H in a harmonic well, m = 1, odd in z: a two-sided bound from Temple's inequality, and the terms that raise the lower bound

An electron moves at distance r from a charge 1 fixed at the origin, and at distance ρ from the z axis. A harmonic trap centred on the origin has frequency 0.1 along z and 0 across. E is the lowest level with angular momentum 1 about the z axis that is odd in z. In atomic units
  H = −∇²/2 + V, with V = z²/200 − 1/r.
The task is to bound E from both sides, without a basis set. Proved bounds are rounded outwards at each step, starting from unrounded values. The window and the final percentages come from the printed energies, and a number after “at most” is rounded up.

The configurations are 0 ≤ ρ ≤ r, and V = −1/r + r²/200 − ρ²/200. The lowest state is unique and has no nodes beyond those that its symmetry forces, so it is χ times a function of r and ρ, where χ = (x + iy)z. As ∇²χ = 0, ∇²(χf) = χΔf, where Δf = ∇²f + 2∇χ·∇f/χ. Then
  |∇r|² = 1, |∇ρ|² = 1, ∇r·∇ρ = ρ/r, Δr = 6/r, Δρ = 3/ρ.

Let E₁ be the next level among states of this form, or the start of their continuum if there is none. On these states (H − E)(H − E₁) ≥ 0, as no level lies between. For a trial state with mean ⟨H⟩ < E₁ and variance σ² = ⟨H²⟩ − ⟨H⟩², that gives
  ⟨H⟩ − σ²/(E₁ − ⟨H⟩) ≤ E ≤ ⟨H⟩ (Temple's inequality).
E₁ may be replaced by a proved lower bound that is still above ⟨H⟩, but not by a variational estimate, which is too high. So first bound E₁ from below.

Share the kinetic energy between K = −κ∇²/2 − 1/r and L = −η²∇²/2 + z²/200, with κ + η² = 1.
Take K first. This is hydrogen-like, with levels −1/(2κn²), and among all states with this symmetry there is one with n = 3 below those with n = 4. So its two lowest levels are at least K₀ = −1/(18κ) and K₁ = −1/(32κ).
Now take L. This is an oscillator with frequencies 0 across the axis and 0.1η along it. Motion across the axis is free, so the spectrum is continuous from its lowest point. So its two lowest levels are at least L₀ = 0.15η and L₁ = 0.15η.
By Weyl's inequality, E₁ is at least K₁ + L₀ and at least K₀ + L₁. Scan η from 0 to 0.95 in steps of 0.05. Some of the results, including the best, are:
  η | K₁ + L₀ | K₀ + L₁
  0 | −0.0313 | −0.0556
  0.3 | 0.0106 | −0.0161
  0.6 | 0.0411 | 0.0031
  0.9 | −0.0295 | −0.1574
  0.7 | 0.0437 | −0.0040
The best is η = 0.7, which proves E₁ ≥ 0.0437.

Another way is to use 1/r ≤ 1/ρ, where ρ is the distance from the axis. The motions along and across the axis then separate. Across it, there is a two-dimensional hydrogen-like atom, with levels −1/(2n²), and with this angular momentum the lowest two have n = 3/2 and 5/2, and are −2/9 and −2/25. Along it, there is an oscillator of frequency 0.1, whose two lowest levels of this symmetry are 0.15 and 0.35. Exciting one or the other gives at least 0.0700 or 0.1277, which proves E₁ ≥ 0.0700.

The better of these is E₁ ≥ 0.07. Now take ψ = χP exp(−S). For any function g,
  H(χg exp(−S)) = χ(Wg + ∇S·∇g − Δg/2) exp(−S), with W = V + ΔS/2 − |∇S|²/2.
The variance is the mean square of Hψ/ψ − ⟨H⟩, the deviation of the local energy. Each round shows how much of it lies in a few regions, but chooses its term by scanning a fixed list of 20 terms for P and 3 for S, with S limited to three terms in all. A constant in a denominator is tried at two values, and the better is used. Terms are ranked by the lower bound that they give. The best term, one of the next four, the one with the lowest ⟨H⟩ and a few drawn at random are shortlisted and optimized more thoroughly, and the best of them is kept. A large variational calculation, which is no part of the proof, is done first to set the regions and the constants, to measure gains and to judge when to stop.
The tables below are only computed. Those of the shortlists use unrounded values, and leave out near-ties with the best. For each state that is kept, P is optimized again after S is rounded, and ⟨H⟩ and σ² are enclosed by quadrature with rigorous error bounds.

Start with S = 0.6r and P = 1. The local energy is
  W = 0.8/r − 0.18 + 0.005r² − 0.005ρ²,
so its mean and variance follow from those of its terms, which are shown rounded:
  term | mean | covariances with the terms so far
  1/r | 0.20000000 | 0.008000
  r² | 38.88889 | −1.944, 918.2
  ρ² | 22.22222 | −1.111, 524.7, 432.1
Then ⟨H⟩ ≈ 0.063333 and σ² ≤ 0.00598. Temple's correction is at most 0.00598/0.00666 ≤ 0.898, which proves −0.835 ≤ E ≤ 0.06334.

Round 1. Of four regions, which may overlap, those with the most variance are:
  region | probability | share of σ² | mean deviation there
  r < 4 | 21% | 24% | 0.046
  r > 10 | 5% | 32% | 0.11
  ρ < 2.5 | 17% | 27% | 0.065
With S = αr, some shortlisted terms for P have these values of ∇S·∇g − Δg/2:
  g = ρ⁴/r: −12ρ²/r + 6ρ⁴/r³ + 3αρ⁴/r²
  g = ρ²/(100 + r²): −4/(100 + r²) + 2αρ²/(r(100 + r²)) + 11ρ²/(100 + r²)² − 2αrρ²/(100 + r²)² − 4r²ρ²/(100 + r²)³
  g = rρ²: −4r − 5ρ²/r + 3αρ²
With all the parameters optimized again for each shortlisted term:
  term | its coefficient | ⟨H⟩ | σ² | lower bound
  r² − ρ² in S | 0.034 | 0.04168 | 1.47×10⁻⁴ | 0.0365
  ρ⁴/r in P | 0.013 | 0.05073 | 0.00417 | −0.165
  ρ²/(100 + r²) in P | 8.2 | 0.04798 | 0.00257 | −0.069
  rρ² in P | 0.042 | 0.05050 | 0.00396 | −0.152
Keep r² − ρ² in S. Rounded, S = 0.36r + 0.034(r² − ρ²) and P = 1.
Then ⟨H⟩ ≈ 0.041747 and σ² ≤ 1.50×10⁻⁴. Temple's correction is at most 1.50×10⁻⁴/0.0282 ≤ 0.00532, which proves 0.03642 ≤ E ≤ 0.04175.

Round 2. Of four regions, which may overlap, those with the most variance are:
  region | probability | share of σ² | mean deviation there
  r > 10 | 16% | 37% | 0.014
  ρ < 2.5 | 6% | 20% | −0.011
  ρ > 10 | 11% | 27% | 0.014
With S = αr + β(r² − ρ²), some shortlisted terms for P have these values of ∇S·∇g − Δg/2:
  g = ρ²/(3 + r): −4/(3 + r) + 2αρ²/(r(3 + r)) + 5ρ²/(r(3 + r)²) − αρ²/(3 + r)² − 2βrρ²/(3 + r)² + 2βρ⁴/(r(3 + r)²) − ρ²/(3 + r)³
  g = ρ²/r: −4/r + 4ρ²/r³ + αρ²/r² − 2βρ²/r + 2βρ⁴/r³
  g = 1/(30 + r²): 7/(30 + r²)² − 2αr/(30 + r²)² − 4βr²/(30 + r²)² + 4βρ²/(30 + r²)² − 4r²/(30 + r²)³
  g = r²: −7 + 2αr + 4βr² − 4βρ²
  g = rρ²: −4r − 5ρ²/r + 3αρ² + 2βrρ² − 2βρ⁴/r
  g = r³: −12r + 3αr² + 6βr³ − 6βrρ²
With all the parameters optimized again for each shortlisted term:
  term | its coefficient | ⟨H⟩ | σ² | lower bound
  ρ²/(3 + r) in P | −0.061 | 0.040823 | 4.90×10⁻⁵ | 0.03914
  ρ²/r in P | −0.046 | 0.040828 | 4.44×10⁻⁵ | 0.03931
  1/(30 + r²) in P | −16 | 0.040751 | 6.02×10⁻⁵ | 0.03869
  r² in P | −0.0028 | 0.040914 | 6.95×10⁻⁵ | 0.03852
  rρ² in P | −0.00014 | 0.041118 | 1.08×10⁻⁴ | 0.03738
  r³ in P | −0.00015 | 0.040995 | 8.34×10⁻⁵ | 0.03812
Keep ρ²/r in P, although 1/(30 + r²) in P gives a lower ⟨H⟩. Rounded, S = 0.31r + 0.0396(r² − ρ²) and P = 1 − 0.046ρ²/r.
Then ⟨H⟩ ≈ 0.040824 and σ² ≤ 4.44×10⁻⁵. Temple's correction is at most 4.44×10⁻⁵/0.0291 ≤ 0.00153, which proves 0.03929 ≤ E ≤ 0.04083.

Round 3. Of four regions, which may overlap, those with the most variance are:
  region | probability | share of σ² | mean deviation there
  r > 10 | 11% | 41% | 0.008
  ρ < 2.5 | 7% | 23% | within ±0.0005
  ρ > 10 | 7% | 28% | 0.006
With S = αr + β(r² − ρ²), some shortlisted terms for P have these values of ∇S·∇g − Δg/2:
  g = ρ⁶/r⁴: −24ρ⁴/r⁴ + 26ρ⁶/r⁶ + 2αρ⁶/r⁵ − 8βρ⁶/r⁴ + 8βρ⁸/r⁶
  g = r² − ρ²: −3 + 2αr − 2αρ²/r + 4βr² − 4βρ²
With all the parameters optimized again for each shortlisted term:
  term | its coefficient | ⟨H⟩ | σ² | lower bound
  1/(30 + r²) in P | −13 | 0.040649 | 2.55×10⁻⁵ | 0.03978
  ρ⁶/r⁴ in P | 0.00089 | 0.040797 | 3.43×10⁻⁵ | 0.03962
  ρ² in S | 0.0052 | 0.040677 | 1.68×10⁻⁵ | 0.04010
  ρ²/(3 + r) in P | −0.021 | 0.040796 | 4.17×10⁻⁵ | 0.03937
  r² − ρ² in P | −0.0039 | 0.040713 | 2.30×10⁻⁵ | 0.03993
Keep ρ² in S, although 1/(30 + r²) in P gives a lower ⟨H⟩. Rounded, S = 0.29r + 0.04(r² − ρ²) + 0.005ρ² and P = 1 − 0.033ρ²/r.
Then ⟨H⟩ ≈ 0.0406687 and σ² ≤ 1.67×10⁻⁵. Temple's correction is at most 1.67×10⁻⁵/0.0293 ≤ 5.70×10⁻⁴, which proves 0.040098 ≤ E ≤ 0.040669.

Round 4. Of four regions, which may overlap, those with the most variance are:
  region | probability | share of σ² | mean deviation there
  r > 10 | 8% | 50% | −0.0027
  ρ < 2.5 | 8% | 21% | −0.0022
  ρ > 10 | 5% | 39% | −0.007
With S = αr + β(r² − ρ²) + γρ², some shortlisted terms for P have these values of ∇S·∇g − Δg/2:
  g = rρ⁴: −12rρ² − 7ρ⁴/r + 5αρ⁴ + 2βrρ⁴ − 2βρ⁶/r + 8γrρ⁴ + 2γρ⁶/r
  g = r²ρ²: −4r² − 11ρ² + 4αrρ² + 4βr²ρ² − 4βρ⁴ + 4γr²ρ² + 4γρ⁴
  g = ρ²: −4 + 2αρ²/r + 4γρ²
  g = r³: −12r + 3αr² + 6βr³ − 6βrρ² + 6γrρ²
  g = r² − ρ²: −3 + 2αr − 2αρ²/r + 4βr² − 4βρ²
  g = ρ⁴/r: −12ρ²/r + 6ρ⁴/r³ + 3αρ⁴/r² − 2βρ⁴/r + 2βρ⁶/r³ + 8γρ⁴/r − 2γρ⁶/r³
With all the parameters optimized again for each shortlisted term:
  term | its coefficient | ⟨H⟩ | σ² | lower bound
  rρ⁴ in P | 0.00000030 | 0.0406255 | 1.33×10⁻⁵ | 0.040174
  r²ρ² in P | 0.0000047 | 0.0406256 | 1.38×10⁻⁵ | 0.040154
  ρ² in P | 0.0026 | 0.0406311 | 1.18×10⁻⁵ | 0.040229
  ρ⁴/(10 + r)² in P | 0.0086 | 0.0405911 | 5.75×10⁻⁶ | 0.040396
  r³ in P | 0.00050 | 0.0406436 | 1.51×10⁻⁵ | 0.040129
  r² − ρ² in P | −0.0046 | 0.0406227 | 7.45×10⁻⁶ | 0.040369
  ρ⁴/r in P | 0.00021 | 0.0405902 | 6.09×10⁻⁶ | 0.040383
Keep ρ⁴/(10 + r)² in P, although ρ⁴/r in P gives a lower ⟨H⟩. Rounded, S = 0.285r + 0.0397(r² − ρ²) + 0.008ρ² and P = 1 − 0.028ρ²/r + 0.008ρ⁴/(10 + r)².
Then ⟨H⟩ ≈ 0.0405907 and σ² ≤ 5.80×10⁻⁶. Temple's correction is at most 5.80×10⁻⁶/0.0294 ≤ 1.98×10⁻⁴, which proves 0.040392 ≤ E ≤ 0.040591.

Round 5. Of four regions, which may overlap, those with the most variance are:
  region | probability | share of σ² | mean deviation there
  r < 4 | 11% | 44% | 0.0004
  r > 10 | 9% | 33% | 0.0010
  ρ < 2.5 | 8% | 43% | 0.0001
With S = αr + β(r² − ρ²) + γρ², some shortlisted terms for P have these values of ∇S·∇g − Δg/2:
  g = rρ²: −4r − 5ρ²/r + 3αρ² + 2βrρ² − 2βρ⁴/r + 4γrρ² + 2γρ⁴/r
  g = 1/(100 + r²): 7/(100 + r²)² − 2αr/(100 + r²)² − 4βr²/(100 + r²)² + 4βρ²/(100 + r²)² − 4γρ²/(100 + r²)² − 4r²/(100 + r²)³
With all the parameters optimized again for each shortlisted term:
  term | its coefficient | ⟨H⟩ | σ² | lower bound
  rρ² in P | −0.00013 | 0.0405881 | 5.05×10⁻⁶ | 0.040416
  r² − ρ² in P | 0.011 | 0.0405962 | 1.97×10⁻⁶ | 0.040529
  r³ in P | −0.00015 | 0.0405856 | 2.76×10⁻⁶ | 0.040492
  1/(100 + r²) in P | −21 | 0.0405988 | 4.85×10⁻⁶ | 0.040434
  rρ⁴ in P | no gain (meaning under about 1% of what is left to gain)
Keep r² − ρ² in P, although r³ in P gives a lower ⟨H⟩. Rounded, S = 0.308r + 0.0456(r² − ρ²) + 0.0092ρ² and P = 1 − 0.01ρ²/r + 0.015ρ⁴/(10 + r)² + 0.0107(r² − ρ²).
Then ⟨H⟩ ≈ 0.04059568 and σ² ≤ 1.97×10⁻⁶. Temple's correction is at most 1.97×10⁻⁶/0.0294 ≤ 6.71×10⁻⁵, which proves 0.0405285 ≤ E ≤ 0.0405957.

Round 6. Of four regions, which may overlap, those with the most variance are:
  region | probability | share of σ² | mean deviation there
  r > 10 | 9% | 66% | −0.0005
  ρ < 2.5 | 8% | 16% | −0.0001
  ρ > 10 | 6% | 64% | −0.0015
With all the parameters optimized again for each shortlisted term:
  term | its coefficient | ⟨H⟩ | σ² | lower bound
  ρ²/(r(10 + r)) in P | 0.060 | 0.04059427 | 1.90×10⁻⁶ | 0.0405297
  ρ⁴/r in P | 0.0010 | 0.04058442 | 9.59×10⁻⁷ | 0.0405518
  r³ in P | −0.00023 | 0.04058839 | 1.14×10⁻⁶ | 0.0405495
  rρ² in P | −0.00028 | 0.04059142 | 1.48×10⁻⁶ | 0.0405409
Keep ρ⁴/r in P. Rounded, S = 0.313r + 0.0462(r² − ρ²) + 0.0092ρ² and P = 1 − 0.01ρ²/r − 0.025ρ⁴/(10 + r)² + 0.0128(r² − ρ²) + 0.00106ρ⁴/r.
Then ⟨H⟩ ≈ 0.04058459 and σ² ≤ 9.72×10⁻⁷. Temple's correction is at most 9.72×10⁻⁷/0.0294 ≤ 3.31×10⁻⁵, which proves 0.0405514 ≤ E ≤ 0.0405846.

Round 7. Of four regions, which may overlap, those with the most variance are:
  region | probability | share of σ² | mean deviation there
  r < 4 | 11% | 19% | 0.0004
  r > 10 | 9% | 54% | within ±0.00005
  ρ > 10 | 6% | 52% | −0.0003
With S = αr + β(r² − ρ²) + γρ², some shortlisted terms for P have these values of ∇S·∇g − Δg/2:
  g = ρ⁴/r³: −12ρ²/r³ + 15ρ⁴/r⁵ + αρ⁴/r⁴ − 6βρ⁴/r³ + 6βρ⁶/r⁵ + 8γρ⁴/r³ − 6γρ⁶/r⁵
  g = r: −3/r + α + 2βr − 2βρ²/r + 2γρ²/r
With all the parameters optimized again for each shortlisted term:
  term | its coefficient | ⟨H⟩ | σ² | lower bound
  ρ²/(10 + r) in P | 0.0050 | 0.04058480 | 9.60×10⁻⁷ | 0.0405522
  ρ²/(100 + r²) in P | 0.060 | 0.04058492 | 9.37×10⁻⁷ | 0.0405531
  ρ⁴/r³ in P | −0.0032 | 0.04058389 | 8.68×10⁻⁷ | 0.0405544
  rρ² in P | −0.00032 | 0.04058136 | 6.71×10⁻⁷ | 0.0405585
  r in P | 0.070 | 0.04058306 | 5.93×10⁻⁷ | 0.0405629
  r³ in P | −0.00025 | 0.04058035 | 4.49×10⁻⁷ | 0.0405651
Keep r³ in P. Rounded, S = 0.32r + 0.0447(r² − ρ²) + 0.007ρ² and P = 1 − 0.009ρ²/r − 0.0087ρ⁴/(10 + r)² + 0.0134(r² − ρ²) + 0.00069ρ⁴/r − 0.00024r³.
Then ⟨H⟩ ≈ 0.04058060 and σ² ≤ 4.64×10⁻⁷. Temple's correction is at most 4.64×10⁻⁷/0.0294 ≤ 1.58×10⁻⁵, which proves 0.0405647 ≤ E ≤ 0.0405806.

Round 8. Of four regions, which may overlap, those with the most variance are:
  region | probability | share of σ² | mean deviation there
  r > 10 | 9% | 47% | −0.0002
  ρ < 2.5 | 8% | 19% | −0.0003
  ρ > 10 | 6% | 44% | −0.0003
With S = αr + β(r² − ρ²) + γρ², some shortlisted terms for P have these values of ∇S·∇g − Δg/2:
  g = 1/(10 + r): 3/(r(10 + r)²) − α/(10 + r)² − 2βr/(10 + r)² + 2βρ²/(r(10 + r)²) − 2γρ²/(r(10 + r)²) − 1/(10 + r)³
  g = ρ⁴: −12ρ² + 4αρ⁴/r + 8γρ⁴
  g = 1/(30 + r²): 7/(30 + r²)² − 2αr/(30 + r²)² − 4βr²/(30 + r²)² + 4βρ²/(30 + r²)² − 4γρ²/(30 + r²)² − 4r²/(30 + r²)³
With all the parameters optimized again for each shortlisted term:
  term | its coefficient | ⟨H⟩ | σ² | lower bound
  1/(10 + r) in P | −2.5 | 0.04057953 | 3.04×10⁻⁷ | 0.0405692
  ρ⁴ in P | no gain
  ρ⁴/r³ in P | −0.0012 | 0.04058027 | 4.33×10⁻⁷ | 0.0405656
  rρ² in P | 0.00070 | 0.04057973 | 1.95×10⁻⁷ | 0.0405731
  ρ²/(30 + r²) in P | no gain
  1/(30 + r²) in P | −2.1 | 0.04058056 | 3.60×10⁻⁷ | 0.0405683
Keep rρ² in P, although 1/(10 + r) in P gives a lower ⟨H⟩. Rounded, S = 0.324r + 0.0404(r² − ρ²) + 0.007ρ² and P = 1 − 0.0061ρ²/r − 0.01ρ⁴/(10 + r)² + 0.01116(r² − ρ²) + 0.000489ρ⁴/r − 0.000672r³ + 0.000686rρ².
Then ⟨H⟩ ≈ 0.040579636 and σ² ≤ 1.96×10⁻⁷. Temple's correction is at most 1.96×10⁻⁷/0.0294 ≤ 6.67×10⁻⁶, which proves 0.04057296 ≤ E ≤ 0.04057964.
Only eight rounds were planned, so stop here.

The window is 6.7×10⁻⁶ wide, at most 6.2×10⁻⁵ of the binding energy below the continuum for this symmetry at 0.15. The large variational calculation gives E ≈ 0.04057876 and E₁ ≤ 0.0981 (computed). So 87% of the window lies below E, and a better bound on E₁ could cut Temple's correction by at most 49%.